Two charged anyons with statistics parameter 2/5 in a trap, between two solvable couplings

Two anyons in a plane gain the phase exp(iπα), α = 2/5, on exchange, and their wavefunction vanishes at contact. They have H = ½(p₁² + p₂² + r₁² + r₂²) + V in oscillator units, with V = 10/r at distance r. E is the lowest level with relative angular momentum −2 + α and an unexcited centre of mass.

Bounds are rounded outwards (lower ones down, upper ones up), and λ's fraction of the way between the solvable couplings is rounded down. Relative errors come from the printed numbers.

Write the state as f(r) times the free r^(8/5) exp(−r²/4). On f, H = 18/5 + K + V, and means ⟨…⟩ have the weight r^(21/5) exp(−r²/2). Here Krᵏ = k rᵏ − k(k + 16/5) rᵏ⁻². With V = λ/r and ε = E − 18/5, f = Σcₖrᵏ needs k(k + 16/5)cₖ = λcₖ₋₁ + (k − 2 − ε)cₖ₋₂, with c₀ = 1.

To end at degree 4 the series needs ε = 4, and then c₁ = (5/21)λ, c₂ = −5/13 + (25/1092)λ², c₃ = −(500/8463)λ + (125/101556)λ³, c₄ = 25/936 − (8875/2437344)λ² + (625/14624064)λ⁴ and c₅ = (425/203112)λ − (11875/99931104)λ³ + (625/599586624)λ⁵. The largest zero of c₅, λ² = 57 + √(31041/25), λ ≈ 9.604005, gives the nodeless ground state f ≈ 1 + 2.287r + 1.727r² + 0.5229r³ + 0.05445r⁴.

To end at degree 5 the series needs ε = 5, and then c₁ = (5/21)λ, c₂ = −25/52 + (25/1092)λ², c₃ = −(7825/101556)λ + (125/101556)λ³, c₄ = 125/2496 − (4625/914004)λ² + (625/14624064)λ⁴, c₅ = (331775/66620736)λ − (6875/37474164)λ³ + (625/599586624)λ⁵ and c₆ = −625/688896 + (2315375/12729685248)λ² − (3125/762607872)λ⁴ + (3125/165485908224)λ⁶. The largest zero of c₆, λ ≈ 12.56748, gives likewise f ≈ 1 + 2.992r + 3.135r² + 1.475r³ + 0.3170r⁴ + 0.02522r⁵.

ε(λ) is concave, being a minimum of linear functions, and λ = 10 lies at least 0.13362 of the way from 9.604005 to 12.56748, so ε ≥ 4 + 0.13362 ≥ 4.1336. The two exact states, used as trial states, give the tangents 4 + 0.395995 × 0.350003 ≤ 4.13860 and 5 − 2.56748 × 0.325936 ≤ 4.16317, whose slopes are their means of 1/r. The chord can be rescaled. Give the first problem 0.87 of the relative kinetic energy and 0.851 of the trap, and the second the rest. They use 9.604005(0.87³ × 0.851)^¼ + 12.56748(0.13³ × 0.149)^¼ ≈ 9.9999 of λ, so ε ≥ (33/5)√(0.87 × 0.851) + (38/5)√(0.13 × 0.149) − 13/5 ≥ 4.1366.

At λ = 10 itself, take ε = 4.132, the best from a scan, and stop at degree 5, working with exact coefficients and rounding only for display:
f ≈ 1 + (50/21)r + 1.8921r² + 0.61632r³ + 0.073934r⁴ + 0.0010163r⁵
(K + V − 4.132)f ≈ 0.0004038r⁴ + 0.0008822r⁵.
Both are positive, so Barta gives ε ≥ 4.132.
With 4.158 and degree 4:
f ≈ 1 + (50/21)r + 1.8896r² + 0.61165r³ + 0.070791r⁴
(K + V − 4.158)f ≈ −0.0003762r³ − 0.01119r⁴.
Their signs differ everywhere, so the mean energy is lower and ε ≤ 4.158.

⟨Krᵏ⟩ = 0 and ⟨r⟩ = μ = √2 Γ(31/10)/Γ(13/5) ≈ 2.173930 give ⟨r²⟩ = 26/5, ⟨r³⟩ = (31/5)μ, ⟨r⁴⟩ = 936/25, ⟨r⁵⟩ = (1271/25)μ, ⟨r⁶⟩ = 43056/125, ⟨r⁷⟩ = (64821/125)μ and ⟨r⁸⟩ = 2411136/625, and so on. So Barta's unrounded f has ⟨f²⟩ ≈ 1108.9, mean 4.132 + 0.00588752 and variance 1.048×10⁻⁵. The series ends at degree 5 with one change of sign at λ ≈ 7.305, where the second level is therefore at least 5, and it rises with λ, so Temple subtracts 1.048×10⁻⁵/(5 − 4.13788752).

Against the estimate ε ≈ 4.13788174 from 14 powers:
method | ε | relative error
chord | ≥ 4.1336 | 0.10%
rescaled chord | ≥ 4.1366 | 0.031%
series of degree 5 | ≥ 4.132 | 0.14%
Temple | ≥ 4.1378753 | 0.00016%
better tangent | ≤ 4.13860 | 0.017%
series of degree 4 | ≤ 4.158 | 0.49%
mean of Barta's f | ≤ 4.1378876 | 0.00014%
Hence 7.7378753 ≤ E ≤ 7.7378876.